Glauber dynamics of the Blume–Capel model on the honeycomb lattice with a site on every edge

Every site of the honeycomb lattice with a site on every edge (each corner site has 3 neighbours; each edge site has 2 neighbours) has a spin +, 0 or −. A configuration's weight has a factor 5/3 per bond that is ++ or −− (its inverse if +−) and 1/2 per nonzero spin. At rate 1 each site is redrawn given the rest. Bound the generator's least nonzero decay rate Δ, for all large periodic systems whose sides are multiples of 6 cells.

All bounds and ranges are rounded outwards (lower limits down, upper ones up). The percentage width comes from the printed bounds.

Dobrushin's bound. A one-site difference between two coupled copies heals at rate 1. It spreads to a neighbour no faster than its influence, the total variation by which it changes that neighbour's law. So Δ ≥ 1 − Σ influence. Throughout, outside neighbours are treated as independent, even if shared or adjacent, which only adds cases. A site's law, as one neighbour (the partner) changes, with one row for each value of its odds, up to symmetry:
other neighbours | odds +:0:− without the partner | odds if the partner is +, 0, − | influence
corner site:
+− | 1:2:1 | 25:30:9, 1:2:1, 9:30:25 | 1/4
+0 | 25:30:9 | 625:450:81, 25:30:9, 1:2:1 | 84/289
++ | 625:450:81 | 15625:6750:729, 625:450:81, 25:30:9 | 825/2888
edge site:
0 | 1:2:1 | 25:30:9, 1:2:1, 9:30:25 | 1/4
+ | 25:30:9 | 625:450:81, 25:30:9, 1:2:1 | 84/289
Here weighting corner and edge sites 11:9 multiplies each term by the neighbour's weight over the site's, and 1 − max((27/11)·84/289, (22/9)·84/289) gives Δ ≥ 0.286.

Pairs. Minus the generator is a sum H of projectors hₓ = 1 − (conditional average over site x), which commute unless adjacent, so H² ≥ H + Σ{h,h′} over bonds. Also {h,h′} ≥ −c(th + h′/t) for any t > 0, with c the two sites' maximal correlation given the rest. The largest distinct values:
their odds without each other | joint weights | c²
625:450:81, 1:2:1 | [[15625,18750,5625], [6750,13500,6750], [729,2430,2025]] | 0.0490
625:450:81, 9:30:25 | [[15625,31250,15625], [6750,22500,18750], [729,4050,5625]] | 0.0487
25:30:9, 25:30:9 | [[625,450,81], [450,540,162], [81,162,81]] | 0.0535
25:30:9, 1:2:1 | [[625,750,225], [450,900,450], [81,270,225]] | 0.0587
25:30:9, 9:30:25 | [[625,1250,625], [450,1500,1250], [81,450,625]] | 0.0568
1:2:1, 1:2:1 | [[25,30,9], [30,60,30], [9,30,25]] | 1/16
So c ≤ 1/4. Then weighting corner and edge sites 5:4 multiplies each term by the neighbour's weight over the site's, and 1 − max((12/5)·1/4, (5/2)·1/4) gives Δ ≥ 3/8.

The coefficient of h may depend on the other sites, which h leaves alone. An exact check shows {h,h′} + ah + a′h′ ≥ 0 with these a, listed by the site's odds without its partner, for partner +, 0, −:
corner site: 625:450:81 → 0.2, 0.17, 0.16; 25:30:9 → 0.22, 0.19, 0.2; 1:2:1 → 0.22, 0.2, 0.22; 9:30:25 → 0.2, 0.19, 0.22; 81:450:625 → 0.16, 0.17, 0.2
edge site: 25:30:9 → 0.3, 0.29, 0.3; 1:2:1 → 0.31, 0.3, 0.31; 9:30:25 → 0.3, 0.29, 0.3
Over its bonds, a site's a add up, for example, to 2·0.19 + 0.22 = 0.6 amid +00 (corner); 0.2 + 0.2 + 0.2 = 0.6 amid +0− (corner); 0.22 + 2·0.19 = 0.6 amid 00− (corner); 2·0.22 + 0.17 = 0.61 amid 0−− (corner); 0.29 + 0.31 = 0.6 amid +0 (edge); 0.3 + 0.3 = 0.6 amid +− (edge); 2·0.3 = 0.6 amid 00 (edge); 0.31 + 0.29 = 0.6 amid 0− (edge). The largest possible sum is 0.61, so Δ ≥ 0.39.

Clusters. A semidefinite program shares the products in H² among the bonds and the connected sets of k sites, so that each set's Σb{h,h′} + Σah is ≥ 0 for every boundary. Then Δ ≥ 1 − Σa, summed over the sets that contain a site.
k | shapes | boundary cases | Δ ≥ (each a constant) | Δ ≥ (each a depends on the neighbours) | unknowns in the latter | seconds
2 | 1 | 15 | 0.387 | 0.407 | 24 | 0.02
3 | 2 | 48 | 0.397 | 0.4139 | 76 | 0.5
4 | 2 | 70 | 0.407 | 0.4159 | 111 | 16
Without the positive products of non-neighbours, k = 4 gives 0.4144.

Upper bound. Δ ≤ ⟨H²⟩/⟨H⟩ for any test function. Take Σεₓuₓ, with u = 1, 0, −1 on +, 0, − and ε of one sign, of size 4:3 on corner and edge sites. With dₓ = hₓuₓ, the ratio is 1 + 2Σ_bonds Re(ε*ε′)⟨dd′⟩/Σ_sites |ε|²⟨d²⟩. Each average lies between its extremes over all boundary conditions of a surrounding patch:
patch | ⟨d²⟩ corner | ⟨d²⟩ edge | ⟨dd′⟩ | Δ ≤
5 sites (0.01 s) | 0.441 to 0.454 | 0.459 to 0.468 | −0.11 to −0.105 | 0.444
10 sites (0.04 s) | 0.449 to 0.451 | 0.4652 to 0.466 | −0.1089 to −0.1082 | 0.4233
12 sites (0.2 s) | 0.4497 to 0.4504 | 0.4654 to 0.4659 | −0.1089 to −0.1084 | 0.4217
Per cell, the last is 1 + (−144·0.1084)/(32·0.4504 + 27·0.4659). So 0.4159 ≤ Δ ≤ 0.4217, a width of 1.4% of the upper bound.